Raising a lower bound a few operators at a time: 7 electrons in 6 orbitals of the radical cation of formaldonitrone with its C–H5 bond stretched to 1.75 Å

CH₃NO⁺, the radical cation of formaldonitrone (SMILES C=[NH+][O-]), with its C–H5 bond stretched from 1.09 to 1.75 Å. It lies in the xy plane. Bond lengths in Å: C–N 1.33; N–O 1.22. We keep 7 electrons in 6 localized ROHF/cc-pVDZ orbitals of the doublet, and freeze the other 16. Filled in the mean field: 1 = πz(C–N–O), 2 = p(O), 3 = σ(C–H5). Half filled: 4 = pz(C) − pz(O). Empty: 5 = σ*(C–H5), 6 = πz*(C–N).

Let a_p and b_p remove an up and a down electron from orbital p, and E_pq = a_p†a_q + b_p†b_q. Then H = Σ h_pq E_pq + ½ Σ (pq|rs) (E_pq E_rs − δ_qr E_ps) is defined by these rounded integrals, with h_pq = h_qp and (pq|rs) = (qp|rs) = (rs|pq). Any others are set to zero. That can drop small repulsion integrals. With that and the rounding, this H is only a model of the active space. Energies are in millihartree.
h11 = −3131, h22 = −3374, h33 = −2514, h44 = −3227, h55 = −2034, h66 = −2536, h14 = 253, h16 = 101, h23 = 44, h25 = −53, h35 = −294, h46 = 142
(11|11) = 540, (11|22) = 394, (11|33) = 284, (11|44) = 414, (11|55) = 255, (11|66) = 444, (22|22) = 787, (22|33) = 182, (22|44) = 650, (22|55) = 173, (22|66) = 292, (33|33) = 559, (33|44) = 216, (33|55) = 514, (33|66) = 406, (44|44) = 665, (44|55) = 199, (44|66) = 331, (55|55) = 561, (55|66) = 352, (66|66) = 523
(12|12) = 6, (13|13) = 6, (14|14) = 82, (15|15) = 3, (16|16) = 103, (24|24) = 33, (25|25) = 3, (26|26) = 2, (34|34) = 5, (35|35) = 156, (36|36) = 32, (45|45) = 2, (46|46) = 59, (56|56) = 16
(11|14) = 30, (11|16) = −102, (11|23) = −7, (11|25) = 7, (11|35) = 67, (11|46) = −32, (22|14) = −139, (22|16) = −27, (22|23) = −8, (22|25) = 34, (22|35) = 34, (22|46) = −109, (33|14) = 57, (33|16) = 55, (33|23) = 4, (33|25) = −13, (33|35) = 50, (33|46) = 68, (44|14) = −128, (44|16) = −17, (44|23) = −7, (44|25) = 25, (44|35) = 46, (44|46) = −100, (55|14) = 46, (55|16) = 44, (55|23) = 7, (55|25) = −16, (55|35) = −40, (55|46) = 55, (66|14) = 64, (66|16) = 9, (66|23) = −5, (66|35) = 119, (66|46) = 50
(12|24) = −13, (12|26) = 3, (13|15) = 4, (13|34) = 5, (13|36) = 13, (13|45) = 3, (13|56) = 9, (14|16) = −9, (14|25) = −10, (14|35) = 20, (14|46) = 47, (15|34) = 3, (15|36) = 8, (15|45) = 2, (15|56) = 6, (16|25) = −2, (16|35) = 25, (16|46) = 46, (23|35) = −7, (24|26) = −7, (24|45) = 2, (25|35) = 6, (25|46) = −8, (26|36) = −2, (34|36) = 12, (34|45) = 3, (34|56) = 8, (35|46) = 27, (36|45) = 7, (36|56) = 22, (45|56) = 6

E₀ is the lowest energy of this finite-basis H for 7 electrons with total spin 1/2. ⟨H⟩ is linear in the moments γ_pq = ⟨E_pq⟩ and Γ(pq|rs) = ⟨E_pq E_rs⟩ − δ_qr γ_ps, the spin-free one- and two-electron reduced density matrices (RDMs). As H is real, we can take the state to be real, with γ_pq = γ_qp and Γ(pq|rs) = Γ(rs|pq) = Γ(qp|sr). Minimizing ⟨H⟩ over all values of the moments that meet a chosen set of necessary conditions is a semidefinite program, and gives a lower bound (the variational 2-RDM method, or bootstrap).

Our operators are the excitations E_pq, the triplet excitations M_pq = √6 b_p†a_q, the singlet pairs S_pq = b_q a_p + b_p a_q, the triplet pairs T_pq = √6 a_q a_p, the hole pairs S† and T†, and c_p = √2 a_p and c†. The square roots only clear fractions. Averaging a state over all directions of its spin leaves γ and Γ unchanged, so we always do so, for trial states too. Then γ and Γ determine the averages of our operators' products. Normal ordering gives
⟨E_pq†E_rs⟩ = δ_pr γ_qs + Γ(qp|rs)
⟨M_pq†M_rs⟩ = 3δ_pr γ_qs − Γ(qp|rs) − 2Γ(qs|rp)
⟨S_pq†S_rs⟩ = Γ(pr|qs) + Γ(ps|qr)
⟨T_pq†T_rs⟩ = Γ(pr|qs) − Γ(ps|qr)

The N-representability conditions that we impose are:
- Sum rules, two for the number of electrons and one for the total spin: Σ γ_pp = 7, Σ_r Γ(pq|rr) = 6γ_pq and Σ Γ(pq|qp) = −12.
- Box bounds: 0 ≤ γ_pp ≤ 2, 0 ≤ Γ(pp|qq) ≤ 4, and any other γ is within ±1 and Γ within ±2.
- ⟨A†A⟩ ≥ 0 for each single operator A above.
- The square O†O has ⟨O†O⟩ ≥ 0 for every real combination O of the operators in a chosen basis, so that their moment matrix ⟨A†B⟩ is positive semidefinite. It has a block for each type of operator, and the constant 1 counts as type E. Complete blocks give the P (S, T), Q (S†, T†) and G (E, M) conditions.

This H is small enough to diagonalize, so we do that first. To make a trial state, we take the main kets of the exact lowest state, and optimize and round their amplitudes. This trial state, which we don't normalize, gives an upper bound. In its kets, pq creates the singlet pair a_p†b_q† + a_q†b_p†, pp creates a_p†b_p†, and a lone p creates a_p†.
ψ = 100|11 22 33 4⟩ − 20|11 22 55 4⟩ − 14|14 22 33 6⟩ + 13|11 22 33 6⟩ − 12|22 33 66 4⟩ − 6|11 22 35 4⟩ + 6|22 33 66 1⟩ − 3|11 22 34 5⟩ − 3|11 22 55 6⟩ + 3|11 22 56 3⟩ + 3|14 22 55 6⟩ − 3|16 22 33 4⟩ + 3|22 55 66 4⟩ − 2|11 22 35 6⟩ − 2|11 22 66 4⟩ − 2|13 22 44 5⟩ + 2|13 22 56 4⟩ − 2|22 33 44 6⟩ + |11 23 55 4⟩ + |14 22 35 6⟩ + |22 35 66 4⟩ − |25 33 44 1⟩
Its energy is U ≈ −13584.780, and its correlation energy, counted from its first ket, is 62. The orbitals hold 1.93, 2.00, 1.91, 0.98, 0.09 and 0.09 electrons. By the gap we mean U minus the lower bound, and by a gain or loss a rise or fall of the lower bound. We also solve with complete blocks beforehand, and use that bound and E₀ to judge our progress and decide when to stop.

We start with these operators in the basis:
Complete blocks: S†, T†
The bound is then −14183.

At each step we look for single operators or small groups that would rule out the current minimizer, and shortlist them, mainly by cheap estimates that use ψ. We try each candidate by solving again, and keep the one that raises the bound most per operator. Those that we show or work through are picked afterwards: the winner, and a sample that favours large gains and violations. Choices are made before rounding, and ties or very near ties are broken arbitrarily. Gains, losses and computed bounds follow from the rounded gaps, so a very small gain or loss shows as zero. Moments, matrix entries, weights and other diagnostics are each rounded from unrounded values, so they can disagree in the last digits, or show as zero when small. Numbers are computed in floating point unless they are called proved. Proved bounds are rounded outwards, and the windows between them come from the printed numbers, as do percentages. By the minimizer we mean the optimal moments, taken near their analytic centre if they aren't unique.

The dual solution is a certificate: it writes ⟨H⟩ as the bound plus nonnegative terms, such as weighted squares. A term's slack is its value in ψ, so the slacks add up to the gap and show where the bound, or ψ, falls short. In a tight certificate, an operator's square can therefore have a large weight only if the operator nearly annihilates ψ. A certificate's split into squares isn't unique, so squares that we quote in different places can come from different splits. If a square averages to −v at the minimizer, forcing it up to zero should raise the bound by about kv²/2, where k is its stiffness. A new operator often gains more than that, since it allows other squares too. One extra solve gives the stiffness of every square: 1/k = gᵀ(∇²Φ)⁻¹g, where g is the gradient of that average with respect to the independent moments, and Φ = −μ Σ log det is the interior-point solver's barrier, summed over the blocks and scalar inequalities, at the central path's point with μ = gap/200.

Step 1. The gap is 598. We try 13 candidates, and show 10.
The off-diagonal moments that lower the minimizer's energy most, relative to ψ, are Γ(22|46) = 1.47 (0.26 in ψ; coefficient −218 in ⟨H⟩, counting every term with this moment), Γ(44|46) = 1.19 (0.00 in ψ; coefficient −200 in ⟨H⟩), Γ(35|66) = −0.81 (−0.01 in ψ; coefficient 238 in ⟨H⟩) and Γ(46|55) = −1.16 (0.02 in ψ; coefficient 110 in ⟨H⟩).
add | lowest eigenvector of the enlarged matrix | eigenvalue −v | eigenvector's square in ψ | k | kv²/2 | gain
E44, E46 | 0.7 E46 − 0.7 E44 | −1.3 | 0.35 | 84 | 71 | 58
E44, E46, E53 | 0.7 E46 − 0.6 E44 + 0.3 E53 | −1.7 | 0.47 | 67 | 97 | 68
E44, E46, E55 | 0.7 E46 − 0.5 E44 + 0.4 E55 | −1.8 | 0.22 | 110 | 178 | 104
E44, E46, E64 | 0.6 E46 − 0.6 E44 + 0.4 E64 | −2.0 | 0.49 | 57 | 114 | 79
M54, M56, M65 | 0.6 M56 − 0.6 M65 − 0.5 M54 | −6.5 | 0.60 | 1.6 | 34 | 49
M56, M65 | 0.7 M65 − 0.7 M56 | −4.0 | 0.26 | 2.3 | 18 | 8
S44, S46 | 0.7 S44 − 0.7 S46 | −2.3 | 0.03 | 50 | 132 | 89
S44, S66 | 0.7 S44 + 0.7 S66 | −1.4 | 0.04 | 64 | 63 | 54
S55, S66 | 0.7 S55 + 0.7 S66 | −3.0 | 0.13 | 5.4 | 24 | 9
T45, T56 | 0.7 T45 − 0.7 T56 | −1.5 | 0.09 | 36 | 41 | 41
We keep S44 and S46. Since S46 takes an electron from the nearly empty πz*(C–N), it nearly annihilates ψ, and its square averages to only 0.042 there. The new certificate has S46 in the square of S46 − 0.67 S44, with weight 36, and its cross terms with S46 supply −95 of the coefficient −200 of Γ(44|46) in ⟨H⟩.

Step 2. The gap is 509. We try 34 candidates, and show 5.
Slack in each block or other part of the certificate, leaving out any that rounds to zero: box bounds 4, single operators 7, S 2, S† 292, T† 204.
Terms with most slack, taking at most one from each block: the square of T36† + 0.84 T56† − 0.69 T45† − 0.5 T15† + … with weight 24 has 132; the square of S66† + 0.79 S14† + 0.77 S44† + 0.61 S11† + … with weight 26 has 85.
Gains from some candidates: E35 and E66 → 27; M36 and M56 → 11; M45, M56 and M65 → 14; S55 → 2; T36, T45 and T56 → 36.
A larger group can help where its members can't. So when progress is slow, we may also add many of a block's operators at once, and repeatedly drop those that the certificate needs least. Of the groups along the way that are small enough for one step (never over 14) and keep over 15% of the gain that the pruning starts with, we take the one that gains most per operator. Blocks that are hardly violated or lack fewer than four operators are left out. A dash means that the operators added gain too little to be worth pruning, or that pruning left no such group.
block | lowest eigenvalue if complete | missing operators | gain from all | group left by pruning | its gain | per operator
E | −2.3 | 37 | 476 | 1, E11, E16, E33, E35, E46, E53, E55, E64, E66 | 365 | 37
M | −5.7 | 36 | 118 | M15, M36, M45, M56, M65 | 44 | 8.8
S | −2.6 | 19 | 98 | S33, S36, S45, S55, S56, S66 | 48 | 8.0
T | −1.4 | 15 | 73 | T36, T45, T56 | 36 | 12
We keep the constant, E11, E16, E33, E35, E46, E53, E55, E64 and E66.

Step 3. The gap is 144.1. We try 19 candidates.
Slack by part: single operators 4, E 28, S† 80, T† 32.
Terms with most slack: the square of S11† + 0.85 S35† + 0.75 S66† + 0.73 S33† + … with weight 20 has 34; the square of E33 + 0.98 E55 + 0.89 E66 − 3.68 + … with weight 157 has 20.
Off the diagonal, the energy is lowered most by Γ(22|46) = 0.40 (0.26 in ψ; coefficient −218 in ⟨H⟩), Γ(14|66) = −0.26 (−0.04 in ψ; coefficient 128 in ⟨H⟩), Γ(11|35) = −0.35 (−0.14 in ψ; coefficient 134 in ⟨H⟩) and Γ(44|46) = 0.12 (0.00 in ψ; coefficient −200 in ⟨H⟩).
As a check, we then solve for each operator not yet in block E, with these gains: E12 → 0.0; E13 → 0.0; E14 → 27.8; E15 → 0.0; E21 → 0.0; E22 → 0.3; E23 → 3.9; E24 → 0.0; E25 → 16.8; E26 → 0.0; E31 → 0.0; E32 → 1.7; E34 → 0.0; E36 → 0.0; E41 → 13.2; E42 → 0.0; E43 → 0.0; E44 → 0.3; E45 → 0.0; E51 → 0.0; E52 → 7.3; E54 → 0.0; E56 → 0.0; E61 → 9.4; E62 → 0.0; E63 → 0.0; E65 → 0.0.
The best of these is also the best of our candidates. We keep E14, which moves an electron from pz(C) − pz(O) to πz(C–N–O).

Step 4. The gap is 116.3. We try 17 candidates, and show 8.
(a) The minimizer has Γ(16|46) = −0.25 (−0.05 in ψ; coefficient 92 in ⟨H⟩), Γ(16|16) = −0.41 (−0.23 in ψ; coefficient 103 in ⟨H⟩), γ11 = 1.91, γ14 = −0.10, γ44 = 1.23, γ66 = 0.130, Γ(16|61) = −0.037, Γ(16|64) = 0.02 and Γ(46|64) = 0.08. For O = E16 + 0.2 E61 + 0.2 E64,
⟨O†O⟩ = [γ66 + Γ(16|61)] + 0.04[γ11 + Γ(16|61)] + 0.04[γ44 + Γ(46|64)] + 0.4Γ(16|16) + 0.4Γ(16|46) + 0.08[γ14 + Γ(16|64)] = 0.093 + 0.075 + 0.052 − 0.164 − 0.100 − 0.006 = −0.050, against 0.040 in ψ.
Adding E61 would give the enlarged matrix the lowest eigenvalue −0.12, whose eigenvector's square has stiffness 520, which suggests a gain of 3.7. It gains 9.6.
(b) The minimizer has Γ(25|64) = 0.65 (0.00 in ψ; coefficient −16 in ⟨H⟩), γ55 = 0.11 and Γ(25|52) = −0.11. For O = E25 − 0.9 E46,
⟨O†O⟩ = [γ55 + Γ(25|52)] + 0.81[γ66 + Γ(46|64)] − 1.8Γ(25|64) = 0.00 + 0.17 − 1.17 = −1.00, against 0.06 in ψ.
Adding E25 would give eigenvalue −0.78 and stiffness 49, so we expect 15. It gains 19.7.
(c) The minimizer has Γ(56|56) = −1.51 (0.01 in ψ; coefficient 16 in ⟨H⟩), Γ(55|66) = 0.10 and Γ(56|65) = −0.10. For O = M56 − M65,
⟨O†O⟩ = [3γ66 − 2Γ(55|66) − Γ(56|65)] + [3γ55 − 2Γ(55|66) − Γ(56|65)] + 6Γ(56|56) = 0.29 + 0.23 − 9.06 = −8.54, against 0.52 in ψ.
Adding M56 and M65 would give eigenvalue −4.3 and stiffness 1.1, so we expect 10. They gain 5.6.
Gains from other candidates: E22 → 0.9; E52 → 7.3; S25 → 0.1; S55 → 0.3; S55 and S66 → 10.3.
We keep E25, which moves an electron from σ*(C–H5) to p(O). Since E25 puts an electron into the nearly full p(O), it nearly annihilates ψ, and its square averages to only 0.0005 there. The new certificate has E25 in the square of E25 − 0.81 E55 − 0.18 E46 + 2.39 + …, with weight 38, and its cross terms with E25 supply −14 of the coefficient −16 of Γ(25|64) in ⟨H⟩.

Step 5. The gap is 96.6. We try 23 candidates, and show 7.
Terms with most slack: the square of S35† + 0.99 S11† + 0.78 S33† + 0.68 S14† + … with weight 20 has 27; the square of E66 + 0.91 E33 + 0.75 E55 − 3.21 + … with weight 132 has 12.
Off the diagonal, the energy is lowered most by γ14 = −0.10 (−0.04 in ψ; coefficient 506 in ⟨H⟩), Γ(22|46) = 0.40 (0.26 in ψ; coefficient −218 in ⟨H⟩), Γ(11|35) = −0.35 (−0.14 in ψ; coefficient 134 in ⟨H⟩) and Γ(56|56) = −1.53 (0.01 in ψ; coefficient 16 in ⟨H⟩).
The minimizer has Γ(16|16) = −0.43 (−0.23 in ψ; coefficient 103 in ⟨H⟩), Γ(16|46) = −0.21 (−0.05 in ψ; coefficient 92 in ⟨H⟩), γ11 = 1.90, γ14 = −0.10, γ44 = 1.02, γ66 = 0.114, Γ(16|61) = −0.014, Γ(16|64) = 0.01 and Γ(46|64) = 0.05. For O = E16 + 0.2 E61 + 0.2 E64,
⟨O†O⟩ = [γ66 + Γ(16|61)] + 0.04[γ11 + Γ(16|61)] + 0.04[γ44 + Γ(46|64)] + 0.4Γ(16|16) + 0.4Γ(16|46) + 0.08[γ14 + Γ(16|64)] = 0.100 + 0.075 + 0.043 − 0.172 − 0.084 − 0.007 = −0.045, against 0.040 in ψ.
Adding E61 would give eigenvalue −0.13 and stiffness 560, so we expect 4.7. It gains 9.7.
Other candidates:
add | eigenvector | −v | in ψ | k | kv²/2 | gain
E22 | 0.6 E66 − 0.4 E22 + 0.4 E11 − 0.3 E55 + … | −0.014 | 0.021 | 510 | <0.1 | 0.6
E32 | 0.5 E66 − 0.5 E55 − 0.3 E35 − 0.3 E32 + … | −0.013 | 0.027 | 470 | <0.1 | 0.5
E52 | 0.5 E16 − 0.5 E35 + 0.4 E14 − 0.1 E52 + … | −0.019 | 0.052 | 770 | 0.1 | 1.2
M56, M65 | 0.7 M56 − 0.7 M65 | −4.3 | 0.26 | 1.1 | 10 | 5.8
S45, S56 | 0.7 S56 + 0.7 S45 | −1.0 | 0.04 | 26 | 13 | 6.6
S55, S66 | 0.7 S55 + 0.7 S66 + 0.2 S46 − 0.08 S44 | −3.0 | 0.13 | 4.5 | 20 | 10.6
We keep E61, which moves an electron from πz(C–N–O) to πz*(C–N).

Step 6. The gap is 86.9. We try 21 candidates, and show 5.
(a) The minimizer has Γ(56|56) = −1.51 (0.01 in ψ; coefficient 16 in ⟨H⟩), Γ(45|56) = −1.09 (0.00 in ψ; coefficient 12 in ⟨H⟩), γ55 = 0.12, γ66 = 0.09, Γ(45|54) = −0.12, Γ(45|65) = −0.35 and Γ(56|65) = −0.09. For O = E65 + 0.9 E56 + 0.7 E45,
⟨O†O⟩ = [γ55 + Γ(56|65)] + 0.81[γ66 + Γ(56|65)] + 0.49[γ55 + Γ(45|54)] + 1.8Γ(56|56) + 1.4Γ(45|56) + 1.26Γ(45|65) = 0.03 + 0.00 + 0.00 − 2.72 − 1.53 − 0.44 = −4.66, against 0.19 in ψ.
Adding E45, E56 and E65 would give eigenvalue −2.0 and stiffness 24, so we expect 48. They gain 16.9, though none of them helps alone.
(b) The minimizer has Γ(55|66) = 0.09. For O = M56 − M65,
⟨O†O⟩ = [3γ66 − 2Γ(55|66) − Γ(56|65)] + [3γ55 − 2Γ(55|66) − Γ(56|65)] + 6Γ(56|56) = 0.18 + 0.27 − 9.06 = −8.61, against 0.52 in ψ.
Adding M56 and M65 would give eigenvalue −4.3 and stiffness 1.0, so we expect 9.2. They gain 5.7.
(c) The minimizer has Γ(55|55) = 0.06 and Γ(66|66) = 0.09. For O = S55 + S66,
⟨O†O⟩ = 2Γ(55|55) + 2Γ(66|66) + 4Γ(56|56) = 0.12 + 0.18 − 6.04 = −5.74, against 0.25 in ψ.
Adding S55 and S66 would give eigenvalue −3.0 and stiffness 4.3, so we expect 19. They gain 10.8, and separately they gain 0.5 and 0.1.
Gains from other candidates: E45 and E65 → 6.5; E54, E56 and E65 → 14.4.
We keep E45, E56 and E65.

Step 7. The gap is 70.0. We try 30 candidates, and show 6.
Slack by part: single operators 2, E 20, S† 41, T† 7.
Terms with most slack: the square of S36† + 0.34 S56† + 0.24 S13† + 0.24 S34† + … with weight 67 has 19; the square of E66 + 0.85 E33 + 0.69 E55 − 3.15 + … with weight 162 has 9.
Off the diagonal, the energy is lowered most by Γ(22|46) = 0.39 (0.26 in ψ; coefficient −218 in ⟨H⟩), Γ(36|65) = −0.60 (0.00 in ψ; coefficient 44 in ⟨H⟩) and Γ(35|35) = −0.52 (−0.38 in ψ; coefficient 156 in ⟨H⟩).
The minimizer has Γ(26|65) = −0.20 (0.00 in ψ; coefficient 0 in ⟨H⟩), Γ(56|65) = −0.12 (0.00 in ψ; coefficient 16 in ⟨H⟩), γ66 = 0.12 and Γ(26|62) = −0.12. For O = E26 + E56,
⟨O†O⟩ = [γ66 + Γ(26|62)] + [γ66 + Γ(56|65)] + 2Γ(26|65) = 0.00 + 0.00 − 0.40 = −0.40, against 0.087 in ψ.
Adding E26 would give eigenvalue −0.20 and stiffness 20, so we expect 0.4. It gains 0.6.
Other candidates:
add | eigenvector | −v | in ψ | k | kv²/2 | gain
E34 | 0.7 E34 + 0.7 E65 + 0.09 E56 − 0.04 E45 | −0.18 | 0.061 | 22 | 0.4 | 0.4
E36 | 0.7 E36 + 0.7 E56 + 0.3 E65 − 0.2 E45 | −0.63 | 0.048 | 76 | 15 | 16.2
M35, M66 | 0.7 M66 − 0.7 M35 | −1.0 | 0.18 | 21 | 11 | 8.8
M36, M56, M65 | 0.7 M36 − 0.5 M65 − 0.5 M56 | −0.72 | 0.10 | 33 | 8.6 | 8.1
S36, S56 | 0.7 S56 + 0.7 S36 | −0.56 | 0.027 | 120 | 19 | 12.6
We keep E36, which moves an electron from πz*(C–N) to σ(C–H5).

Step 8. The gap is 53.8. We try 30 candidates, and show 9.
The minimizer has Γ(56|65) = −0.125 (0.00 in ψ; coefficient 16 in ⟨H⟩), Γ(34|56) = −0.174 (0.00 in ψ; coefficient 16 in ⟨H⟩), Γ(34|65) = −0.161 (−0.02 in ψ; coefficient 16 in ⟨H⟩), γ33 = 1.85, γ55 = 0.137, γ66 = 0.139, Γ(34|43) = −0.98 and Γ(56|56) = 0.013. For O = E56 + 0.9 E65 + 0.4 E43,
⟨O†O⟩ = [γ66 + Γ(56|65)] + 0.81[γ55 + Γ(56|65)] + 0.16[γ33 + Γ(34|43)] + 1.8Γ(56|56) + 0.8Γ(34|56) + 0.72Γ(34|65) = 0.014 + 0.010 + 0.139 + 0.023 − 0.139 − 0.116 = −0.069, against 0.31 in ψ.
Adding E43 would give eigenvalue −0.056 and stiffness 190, so we expect 0.3. It gains 1.1.
Other candidates:
add | eigenvector | −v | in ψ | k | kv²/2 | gain
E15 | 0.7 E15 + 0.6 E65 + 0.4 E56 + 0.06 E36 + … | −0.35 | 0.046 | 76 | 4.7 | 4.3
E34 | 0.7 E34 + 0.5 E65 + 0.5 E56 + 0.2 E36 + … | −0.23 | 0.052 | 86 | 2.3 | 2.9
E41 | 0.7 E35 + 0.5 E46 − 0.3 E25 + 0.3 E41 + … | −0.058 | 0.036 | 460 | 0.8 | 3.2
M16, M55 | 0.7 M55 − 0.7 M16 | −0.39 | 0.10 | 16 | 1.2 | 1.5
S15, S56 | 0.8 S56 + 0.7 S15 | −0.25 | 0.052 | 73 | 2.3 | 1.9
S16 | 0.7 S46 − 0.5 S44 + 0.5 S16 | −0.034 | 0.012 | 79 | <0.1 | 0.1
S36, S45 | 0.7 S45 + 0.7 S36 | −0.16 | 0.046 | 170 | 2.2 | 1.2
S55 | 0.7 S44 + 0.6 S55 − 0.4 S46 | −0.092 | 0.062 | 13 | 0.1 | 0.1
We keep E15, which moves an electron from σ*(C–H5) to πz(C–N–O). The new certificate has E15 in the square of E15 + 0.15 E65 + 0.15 E36 + 0.14 E56 + …, with weight 33, and its cross terms with E15 supply 10 of the coefficient 12 of Γ(15|56) in ⟨H⟩.

Step 9. The gap is 49.5. We try 29 candidates, and show 12.
Slack by part: single operators 1, E 21, S† 21, T† 7.
Terms with most slack: the square of E66 + 0.95 E33 + 0.88 E55 − 3.42 + … with weight 176 has 9; the square of S33† + 0.99 S11† − 0.96 S16† + 0.64 S14† + … with weight 27 has 7; the square of T14† − 0.11 T16† + 0.09 T46† + … with weight 66 has 3.8.
(a) The minimizer has Γ(25|52) = −0.120 (−0.089 in ψ; coefficient 3 in ⟨H⟩) and Γ(14|25) = 0.09 (0.02 in ψ; coefficient −20 in ⟨H⟩). For A = E25, B = E16, C = E35 and D = E41,
⟨A†A⟩ = γ55 + Γ(25|52) = 0.018
⟨A†B⟩ = Γ(16|52) = −0.014, ⟨B†B⟩ = γ66 + Γ(16|61) = 0.11
⟨A†C⟩ = Γ(25|53) = 0.026, ⟨B†C⟩ = Γ(16|53) = 0.031, ⟨C†C⟩ = γ55 + Γ(35|53) = 0.16
⟨A†D⟩ = Γ(14|25) = 0.094, ⟨B†D⟩ = Γ(14|16) = 0.13, ⟨C†D⟩ = Γ(14|35) = −0.16, ⟨D†D⟩ = γ11 + Γ(14|41) = 1.07
So O = A + 0.4B − 0.4C − 0.2D has ⟨O†O⟩ = −0.022, against 0.042 in ψ.
Adding E41 would give eigenvalue −0.063 and stiffness 420, so we expect 0.8. It gains 3.2.
(b) The minimizer has Γ(34|56) = −0.17 (0.00 in ψ; coefficient 16 in ⟨H⟩), Γ(56|65) = −0.12 (0.00 in ψ; coefficient 16 in ⟨H⟩), γ44 = 0.99, γ55 = 0.14 and Γ(34|43) = −0.97. For O = E34 + E65,
⟨O†O⟩ = [γ44 + Γ(34|43)] + [γ55 + Γ(56|65)] + 2Γ(34|56) = 0.02 + 0.02 − 0.34 = −0.30, against 0.13 in ψ.
Adding E34 would give eigenvalue −0.22 and stiffness 79, so we expect 1.9. It gains 2.2.
(c) The minimizer has Γ(34|65) = −0.16 (−0.02 in ψ; coefficient 16 in ⟨H⟩), Γ(45|54) = −0.14 (−0.04 in ψ; coefficient 2 in ⟨H⟩), Γ(33|66) = 0.12, Γ(35|64) = −0.01, Γ(36|63) = −0.10 and Γ(44|55) = 0.14. For O = S45 + 0.9 S36,
⟨O†O⟩ = [Γ(44|55) + Γ(45|54)] + 0.81[Γ(33|66) + Γ(36|63)] + 1.8[Γ(34|65) + Γ(35|64)] = 0.00 + 0.02 − 0.31 = −0.29, against 0.083 in ψ.
Adding S36 and S45 would give eigenvalue −0.16 and stiffness 160, so we expect 2.0. They gain 1.3, though neither helps alone.
Gains from other candidates: E13 → 1.0; E22 → 0.4; E52 → 1.0; E62 → 0.1; E63 → 2.1; S14 → 0.1; S35 → 1.0; S66 → 0.0; T16, T35 and T46 → 1.9.
We keep E41, which moves an electron from πz(C–N–O) to pz(C) − pz(O).

Step 10. The gap is 46.3. We try 29 candidates, and show 8.
(a) The minimizer has Γ(34|65) = −0.22 (−0.02 in ψ; coefficient 16 in ⟨H⟩), Γ(56|65) = −0.12 (0.00 in ψ; coefficient 16 in ⟨H⟩), γ44 = 0.98, γ66 = 0.14 and Γ(34|43) = −0.96. For O = E34 + E56,
⟨O†O⟩ = [γ44 + Γ(34|43)] + [γ66 + Γ(56|65)] + 2Γ(34|65) = 0.02 + 0.02 − 0.44 = −0.40, against 0.086 in ψ.
Adding E34 would give eigenvalue −0.27 and stiffness 86, so we expect 3.1. It gains 3.4.
(b) The minimizer has γ33 = 1.848 (1.91 in ψ), Γ(23|55) = −0.066 (−0.01 in ψ; coefficient 14 in ⟨H⟩), Γ(55|66) = 0.133 (0.01 in ψ), γ55 = 0.139, Γ(23|32) = −1.833, Γ(23|66) = 0.010, Γ(55|55) = 0.077 and Γ(66|66) = 0.07. For O = E23 + 0.5 E55 − 0.3 E66,
⟨O†O⟩ = [γ33 + Γ(23|32)] + 0.25[γ55 + Γ(55|55)] + 0.09[γ66 + Γ(66|66)] + Γ(23|55) − 0.6Γ(23|66) − 0.3Γ(55|66) = 0.015 + 0.054 + 0.019 − 0.066 − 0.006 − 0.040 = −0.024, against 0.042 in ψ.
Adding E23 would give eigenvalue −0.031 and stiffness 180, so we expect 0.1. It gains 0.5.
Gains from other candidates: E43 → 1.7; E63 → 2.0; S16 → 0.0; S35 → 1.3; S66 → 1.1; T35 and T46 → 1.7.
We keep E34, which moves an electron from pz(C) − pz(O) to σ(C–H5).

Step 11. The gap is 42.9. We try 30 candidates, and show 9.
(a) The minimizer has Γ(56|65) = −0.12 (0.00 in ψ; coefficient 16 in ⟨H⟩) and Γ(15|51) = −0.13 (−0.08 in ψ; coefficient 3 in ⟨H⟩). For A = E15, B = E36, C = E65 and D = E42,
⟨A†A⟩ = γ55 + Γ(15|51) = 0.003
⟨A†B⟩ = Γ(15|63) = −0.0060, ⟨B†B⟩ = γ66 + Γ(36|63) = 0.024
⟨A†C⟩ = Γ(15|56) = 0.0040, ⟨B†C⟩ = Γ(36|56) = −0.0219, ⟨C†C⟩ = γ55 + Γ(56|65) = 0.022
⟨A†D⟩ = Γ(15|24) = −0.063, ⟨B†D⟩ = Γ(24|36) = −0.022, ⟨C†D⟩ = Γ(24|65) = −0.065, ⟨D†D⟩ = γ22 + Γ(24|42) = 1.01
So O = A + 0.8B + 0.8C + 0.1D has ⟨O†O⟩ = −0.015, against 0.073 in ψ.
Adding E42 would give eigenvalue −0.0076 and stiffness 390, so we expect less than 0.1. It gains 0.0.
(b) The minimizer has Γ(36|45) = −0.28 (−0.01 in ψ; coefficient 14 in ⟨H⟩) and Γ(15|36) = −0.29 (−0.03 in ψ; coefficient 16 in ⟨H⟩). For A = E15, B = E45 and C = E63,
⟨A†A⟩ = γ55 + Γ(15|51) = 0.00
⟨A†B⟩ = Γ(15|54) = 0.00, ⟨B†B⟩ = γ55 + Γ(45|54) = 0.00
⟨A†C⟩ = Γ(15|36) = −0.29, ⟨B†C⟩ = Γ(36|45) = −0.28, ⟨C†C⟩ = γ33 + Γ(36|63) = 1.73
So O = A + B + 0.3C has ⟨O†O⟩ = −0.19, against 0.20 in ψ.
Adding E63 would give eigenvalue −0.11 and stiffness 230, so we expect 1.4. It gains 3.1.
Gains from other candidates: E23 → 0.4; E31 → 0.5; E51 → 0.7; E51, E54 and E63 → 4.3; M35, M53 and M64 → 0.9; S11, S14 and S66 → 3.6; S66 → 1.2.
We keep E63, which moves an electron from σ(C–H5) to πz*(C–N).

Step 12. The gap is 39.8. We try 48 candidates, and show 7.
Gains from some candidates: S11, S14 and S66 → 3.6; E13 → 1.2; E24 → 0.1; E51 → 0.3; M33 and M35 → 0.7; S66 → 1.1; T16 and T46 → 0.9.
We again try pruning whole blocks.
block | lowest eigenvalue if complete | missing operators | gain from all | group left by pruning | its gain | per operator
E | −0.12 | 16 | 6.6 | E13, E23, E52 | 2.6 | 0.87
M | −0.43 | 36 | 12.9 | M11, M16, M33, M35, M41, M44, M46, M53, M61, M64, M66 | 9.4 | 0.85
S | −0.36 | 19 | 12.6 | S11, S14, S33, S35, S55, S66 | 5.8 | 1.0
T | −0.095 | 15 | 1.4 | – | – | –
We keep S11, S14 and S66.

Step 13. The gap is 36.2. We try 30 candidates, and show 11.
(a) The minimizer has Γ(66|66) = 0.13 (0.03 in ψ) and γ46 = 0.23 (0.13 in ψ; coefficient 284 in ⟨H⟩). For A = M66, B = M33 and C = M64,
⟨A†A⟩ = 3γ66 − 3Γ(66|66) = 0
⟨A†B⟩ = −Γ(33|66) − 2Γ(36|63) = 0.09, ⟨B†B⟩ = 3γ33 − 3Γ(33|33) = 0
⟨A†C⟩ = 3γ46 − 3Γ(46|66) = 0.81, ⟨B†C⟩ = −Γ(33|46) − 2Γ(34|63) = −0.02, ⟨C†C⟩ = 3γ44 − 2Γ(44|66) − Γ(46|64) = 2.78
So O = A − 0.4B − 0.3C has ⟨O†O⟩ = −0.31, against 0.19 in ψ.
Adding M33, M64 and M66 would give eigenvalue −0.25 and stiffness 44, so we expect 1.4. They gain 2.4.
(b) The minimizer has Γ(46|64) = 0.09 (−0.02 in ψ; coefficient 59 in ⟨H⟩), Γ(14|66) = −0.10 (−0.04 in ψ; coefficient 128 in ⟨H⟩), Γ(11|66) = 0.10, Γ(16|61) = −0.04, Γ(16|64) = 0.03 and Γ(44|66) = 0.09. For O = T46 + 0.6 T16,
⟨O†O⟩ = [Γ(44|66) − Γ(46|64)] + 0.36[Γ(11|66) − Γ(16|61)] + 1.2[Γ(14|66) − Γ(16|64)] = 0.000 + 0.050 − 0.156 = −0.106, against 0.059 in ψ.
Adding T16 and T46 would give eigenvalue −0.074 and stiffness 140, so we expect 0.4. They gain 0.9.
(c) The minimizer has Γ(56|65) = −0.110 (0.00 in ψ; coefficient 16 in ⟨H⟩), Γ(13|56) = −0.053 (−0.031 in ψ; coefficient 18 in ⟨H⟩), γ33 = 1.856 (1.91 in ψ), γ35 = −0.09, γ55 = 0.133, Γ(13|31) = −1.806, Γ(13|36) = −0.07, Γ(36|63) = −0.09 and Γ(36|65) = −0.02. For O = E65 + 0.8 E13 + 0.1 E63,
⟨O†O⟩ = [γ55 + Γ(56|65)] + 0.64[γ33 + Γ(13|31)] + 0.01[γ33 + Γ(36|63)] + 1.6Γ(13|56) + 0.2[γ35 + Γ(36|65)] + 0.16Γ(13|36) = 0.023 + 0.032 + 0.018 − 0.085 − 0.022 − 0.011 = −0.045, against 0.073 in ψ.
Adding E13 would give eigenvalue −0.043 and stiffness 630, so we expect 0.6. It gains 1.3.
Gains from other candidates: E21 → 0.1; E24 → 0.0; E26 → 0.2; E32 → 1.1; E52 → 0.9; E62 → 0.1; M64 and M66 → 1.6; S16 → 0.7.
We keep E13, which moves an electron from σ(C–H5) to πz(C–N–O).

Step 14. The gap is 34.9. We try 28 candidates, and show 9.
Slack by part: single operators 3.3, E 15.3, S 0.9, S† 8.5, T† 6.9.
Terms with most slack: the square of E55 + 0.97 E33 + 0.67 E66 − 3.03 + … with weight 207 has 5; the square of T16† − 0.95 T14† + 0.17 T35† − 0.16 T46† with weight 26 has 4.2.
add | eigenvector | −v | in ψ | k | kv²/2 | gain
E26 | 0.7 E26 + 0.5 E56 + 0.4 E36 − 0.2 E15 + … | −0.038 | 0.023 | 9.0 | <0.1 | 0.2
E32 | 0.6 E55 + 0.4 E32 − 0.4 E14 − 0.3 E66 + … | −0.028 | 0.024 | 640 | 0.3 | 1.3
E43 | 0.8 E45 + 0.4 E15 + 0.2 E36 + 0.1 E43 + … | −0.017 | 0.053 | 540 | 0.1 | 0.3
E54 | 0.9 E56 − 0.4 E15 − 0.3 E54 − 0.2 E45 + … | −0.047 | 0.072 | 270 | 0.3 | 0.7
E62 | 0.8 E45 + 0.5 E15 − 0.2 E56 + 0.07 E62 + … | −0.010 | 0.061 | 550 | <0.1 | 0.2
M33, M64, M66 | 0.9 M66 − 0.3 M33 − 0.3 M64 | −0.27 | 0.14 | 41 | 1.5 | 2.7
M64, M66 | M66 − 0.3 M64 | −0.24 | 0.16 | 36 | 1.0 | 1.5
S34, S36 | S36 − 0.2 S34 | −0.055 | 0.068 | 570 | 0.9 | 1.4
T16, T46 | 0.9 T46 + 0.5 T16 | −0.074 | 0.044 | 130 | 0.4 | 0.8
We keep E32, which moves an electron from p(O) to σ(C–H5). The new certificate has E32 in the square of E55 + 0.81 E33 − 0.42 E35 + 0.1 E32 − 1.86 + …, with weight 159, and its cross terms with E32 supply −13 of the coefficient −14 of Γ(23|35) in ⟨H⟩.

Step 15. The gap is 33.6. We try 45 candidates.
As a check, we then solve for each operator not yet in block E, with these gains: E12 → 0.1; E21 → 0.1; E22 → 0.3; E23 → 0.3; E24 → 0.1; E26 → 0.2; E31 → 0.6; E42 → 0.1; E43 → 0.3; E44 → 0.3; E51 → 0.1; E52 → 1.0; E54 → 0.9; E62 → 0.2.
And for each not yet in block S: S12 → 0.0; S13 → 0.0; S15 → 0.0; S16 → 0.5; S22 → 0.0; S23 → 0.1; S24 → 0.0; S25 → 0.0; S26 → 0.0; S33 → 0.2; S34 → 0.0; S35 → 0.1; S36 → 0.0; S45 → 0.0; S55 → 0.0; S56 → 0.0.
The best of these is also the best of our candidates. We keep E52, which moves an electron from p(O) to σ*(C–H5).

Step 16. The gap is 32.6. We try 44 candidates, and show 7.
Gains from some candidates: E54 → 0.8; M16 and M66 → 0.2; M33 and M53 → 0.4; M33, M64 and M66 → 2.3; M33 and M66 → 1.4; S16 → 0.5; S33 and S55 → 1.4.
We again try pruning whole blocks.
block | lowest eigenvalue if complete | missing operators | gain from all | group left by pruning | its gain | per operator
E | −0.087 | 13 | 4.0 | E23, E26, E31, E54 | 2.3 | 0.58
M | −0.34 | 36 | 12.5 | M11, M16, M33, M35, M41, M44, M46, M53, M61, M64, M66 | 10.7 | 1.0
S | −0.14 | 16 | 6.9 | S33, S35, S55 | 2.5 | 0.83
T | −0.076 | 15 | 0.9 | – | – | –
We keep M11, M16, M33, M35, M41, M44, M46, M53, M61, M64 and M66.

With 40 operators added, the bound is −13606.64 and the gap is 21.86. We stop here to keep the program small.

To judge what completing one block would gain, we can add up kv²/2 over the negative eigenvectors that it would have at the last minimizer:
block | lowest eigenvalue | Σ kv²/2 | gain
E | −0.087 | 0.64 | 3.11
M | −0.20 | 0.23 | 1.77
S | −0.15 | 0.24 | 3.71
T | −0.065 | 0.09 | 0.67
Completing every block, which gives all of P, Q and G, would leave a gap of 14.28. Adding the T1 and T2 conditions as well, ⟨O†O + OO†⟩ ≥ 0 for every cubic O, would leave 3.28.

The sum-of-squares certificate for the conditions that we chose, rounded to rational numbers and verified in exact arithmetic, proves E₀ ≥ −13606.64. These are some of its main squares:
weight | operator | slack
352 | E55 + 0.95 E33 + 0.5 E66 − 2.66 + … | 2.1
178 | E35 + 0.51 E66 + 0.31 E46 − 0.87 + … | 2.0
67 | M16 − 0.32 M11 − 0.19 M46 − 0.13 M61 + … | 2.5
54 | E11 + 0.97 E66 + 0.54 E14 − 2.29 + … | 0.9
44 | S33† + 0.24 S35† + 0.21 S55† + 0.14 S66† + … | 2.4
21 | M35 − 0.45 M33 − 0.27 M66 + 0.22 M11 + … | 0.9
The sum E33 + E55 counts the electrons in σ(C–H5) and σ*(C–H5) together, and that number fluctuates much less than its parts: its variance is 0.0018 in ψ, against 0.16 for E55 alone.
To see why M16 and M61 go together, note that M16|22 33 66 4⟩ = −M61|11 22 33 4⟩. These kets have amplitudes −12 and 100 in ψ, so they cancel in M16 − 0.12 M61. Its square averages to 0.070 in ψ, against 0.15 for M16 alone.
The sum E11 + E66 counts the electrons in πz(C–N–O) and πz*(C–N) together, and that number fluctuates much less than its parts: its variance is 0.025 in ψ, against 0.089 for E11 alone.

With the trial state, we have proved −13606.64 ≤ E₀ ≤ −13584.77, a window of 21.87, or 35% of ψ's correlation energy. Our earlier diagonalization gave E₀ ≈ −13586.58, so the lower bound is off by 20.06 and the upper by 1.81.